Torsional levels of 1,1-dichloro-1,2,2-trifluoroethane

Let φ be the F–C–C–H dihedral angle of 1,1-dichloro-1,2,2-trifluoroethane (SMILES FC(F)C(F)(Cl)Cl). In cm⁻¹, on 2π-periodic functions,

H = −F d²/dφ² + V, F = 0.393, V = 1116 − 29 cos φ + 54 cos 2φ + 1069 cos 3φ − 2 cos 4φ − 11 cos 5φ.

V was fitted to MP2/def2-TZVP energies along a relaxed scan (rms error 20 cm⁻¹), and F to the inverse reduced moment of inertia; the rounded numbers define H. Let E₀ < E₁ < … be the levels whose states are even in φ. Bound the ground level E₀ and the spacings above it, and find what they prove about the shape of 1,1-dichloro-1,2,2-trifluoroethane. All claims are about this model, not about experiment.

Bounds, including derived ones, the tabulated min U and any figure marked "at least" or "at most", are rounded outwards (lower ones down, upper ones up). Percentages come from the printed numbers.

Between 0° and 180°, V peaks at 0° (2197.0) and 120° (2179.3). The well at 61° has V = 0.234 and V″ = 9878.55, so its harmonic quantum is √(2·0.393·9878.55) = 88.117 and its harmonic ground level 44.293. The well at 180° has V = 139.000 and V″ = 9133.00, so its harmonic quantum is √(2·0.393·9133.00) = 84.726 and its harmonic ground level 181.363.

For any S(φ), Barta's inequality with exp S gives E₀ ≥ min U, where U = V − 0.393(S″ + S′²). A cosine series S makes U a polynomial in cos φ, whose minimum is checked by Sturm's theorem.

S = 38 cos φ − 19.5 cos 2φ gives U ≈ 533.4 + 568.4 cos φ + 307.1 cos 2φ + 486.6 cos 3φ + 296.9 cos 4φ − 11.0 cos 5φ, with the minima 23.4 at 60° and 31.5 at 154°.

S = 4.996 cos φ − 3.284 cos 2φ − 11.306 cos 3φ gives a U with the minima 43.657 at 57°, 43.656 at 65° and 172 at 180°.

S = 34.5766 cos φ − 22.008 cos 2φ − 3.782 cos 3φ − 1.9653 cos 4φ gives a U with the minima 43.784 at 57°, 43.785 at 65° and 43.796 at 161°.

cosines in S | best min U found | distance to the upper bound 44.065918, relative to the zero-point energy 43.8 | time
1 | 0.2 | 100% | 60 ms
2 | 23.3 | 47% | 100 ms
3 | 43.65 | 0.95% | 100 ms
4 | 43.78 | 0.65% | 200 ms
6 | 44.0575 | 0.019% | 300 ms
8 | 44.06550 | 0.00095% | 800 ms

Excited levels need another argument. Keep cos mφ for m ≤ M. Within the omitted waves H ≥ 0.393m², and only the first 5 of them couple back, so a finite matrix bounds every level from below. That floor passes E₂ only from m ≈ √(181.1/0.393) = 21.5. The upper ends are Ritz values, and the results after this table use M = 60.

M | E₀ | E₂ | time
10 | [−232, 94] | [−174, 336] | 10 ms
20 | [−112, 47] | [−43, 184] | 20 ms
30 | [43.82, 44.10] | [110, 182] | 30 ms
40 | [44.06566, 44.06603] | [181.14835, 181.14856] | 40 ms
50 | [44.065916, 44.065918] | [181.148512, 181.148513] | 60 ms
60 | [44.065917, 44.065918] | [181.148512, 181.148513] | 70 ms

In this table Barta's bound with 4 cosines is passed at M = 30. The lowest harmonic level, 44.293, is too high by at least 0.22.

With E₁ in [131.2724, 131.2725], the spacing E₁ − E₀ is 87.206 to 87.207. The same truncation works in the other sector, where the bounds are subtracted before rounding. Among sin mφ, the lowest level is at most 6×10⁻⁹ above E₀. E₀ is about 2135.2 below the lowest peak, at 120°.

Which levels belong to the well at 180°? A Ritz vector's residual, over the certified distance to the neighbouring levels, bounds the error in any probability (Davis–Kahan), here by 2×10⁻⁵. The weights from 120° to 180°, with its symmetric images, are:

level | energy | weight
E₀ | [44.065917, 44.065918] | ≤ 0.001
E₁ | [131.2724, 131.2725] | ≤ 0.001
E₂ | [181.148512, 181.148513] | ≥ 0.999

So E₂ is the first of these levels to lie mostly in that range, and it is below the well's rim, 2179.3. That conformer of 1,1-dichloro-1,2,2-trifluoroethane is 137.08 to 137.09 cm⁻¹ above the ground level. Against the well at 61°, the minima alone would say 138.77, and the harmonic levels 137.07.

Gaps and ratios use the printed bounds unless stated. Intermediate decimals and uncertified values are each rounded from full precision, but the harmonic levels and the differences between wells use the printed ones.